Delsarte–Yudin bounds for 19 particles on the sphere S³ with the flat-topped repulsion exp(−(r/1.2)⁸)

N = 19 classical particles lie on the unit sphere in ℝ⁴, and r is the chord between two. The energy E sums exp(−(r/1.2)⁸) over all 171 pairs, and E₀ is its minimum. Particles may coincide.

Bounds are rounded outwards (lower ones down, upper ones up). Gaps and the slack on the trial come from the printed bounds, and shares of the slack are rounded so that they add up.

Write exp(−(r/1.2)⁸) as f(t), with t = x·y = 1 − r²/2. The zonal polynomials of S³ are P₁ = t, P₂ = (4t² − 1)/3, P₃ = 2t³ − t, P₄ = (16t⁴ − 12t² + 1)/5, P₅ = (16t⁵ − 16t³ + 3t)/3, … By the addition theorem, each structure factor S_k = 1 + (2/19) Σ_pairs P_k(t) is a sum of squares. For h = Σ c_k P_k,
E = 180.5 c₀ − 9.5 h(1) + Σ_pairs (f − h) + 9.5 Σ_(k≥1) c_k S_k,
so E₀ ≥ 180.5 c₀ − 9.5 h(1) if h ≤ f and c₁, c₂, … ≥ 0. Numerically f = 0.288 + 0.667 P₁ + 0.461 P₂ − 0.140 P₃ − 0.397 P₄ − 0.116 P₅ + 0.195 P₆ + … The negative P₃ term rules out h = f.

Linear programs find h, and interval arithmetic proves h ≤ f. The dual optimum (uncertified) gives a particle w partners at each contact point t, and its first negative S_k shows the least degree worth trying next.
degree | t (w) with w ≥ 0.01 | f(t) | lower bound | next S_k ≤ −0.002 (k ≤ 20) | seconds
1 | −0.056 (18) | 0.01 | 1.6 | S₂ = −4.9 | 0.04
2 | −1 (2.6), 0.036 (14.3), 1 (1.1) | <10⁻¹², 0.04, 1 | 15.98 | S₃ = −1.0 | 0.02
3 | −1 (2.4), 0 (14.3), 1 (1.4) | <10⁻¹², 0.024, 1 | 16.339 | – | 0.04

The best of 300 descents puts the particles on 8 sites, to within r = 0.02: 3 sites holding 3 and 5 sites holding 2. Pairs of sites lie at t = −0.999 (×4), −0.029 (×3), −0.014 (×6), −0.001 (×6), 0.015 (×6), 0.031 (×3). Its S_k start 0.10, 0.053, 0.23, 7.6, 0.12, 2.7. Its verified energy gives 16.339 ≤ E₀ ≤ 17.158. Relative to the upper bound, the gap is 91% at degree 1, 6.9% at 2 and 4.8% at 3.

A short certificate is exactly
h = 0.1429 + 0.43 P₁ + 0.357 P₂ + 0.07 P₃,
with h ≤ f proved on 15 subintervals. It has h(1) = 0.9999 against f(1) = 1, so E₀ ≥ 16.294. Its slack on the trial is 0.864. From unrounded values, the S_k supply 85.7% of that, including S₁ (47.1%), S₂ (20.9%) and S₃ (17.7%). The table shares out the rest, assigning the trial's pairs to the nearest local minimum of f − h.
t | P₁, P₂, P₃ | f | h | pairs | share of slack
−1 | −1, 1, −1 | <10⁻¹² | −0.0001 | 22 | 0.7%
−9×10⁻⁵ | −9×10⁻⁵, −0.333, 9×10⁻⁵ | 0.0242 | 0.0239 | 135 | 13.5%
1 | 1, 1, 1 | 1.0000 | 0.9999 | 14 | 0.1%

The same h gives E₀ ≥ 0.07145N² − 0.49995N for every N.
N | lower | trial's sites × occupancy | upper
17 | 12.149 | 1×3 + 7×2 | 12.583
18 | 14.150 | 2×3 + 6×2 | 14.861
19 | 16.294 | 3×3 + 5×2 | 17.158
20 | 18.581 | 4×3 + 4×2 | 19.476
21 | 21.010 | 5×3 + 3×2 | 21.871

Must particles come close? If all pairs have r ≥ r₀, h ≤ f is only needed there, and degree 20 gives E ≥ 16.464 for r₀ = 0.1, E ≥ 16.850 for r₀ = 0.2 and E ≥ 17.535 for r₀ = 0.3. The last exceeds the upper bound, so every ground state has a pair with r < 0.3.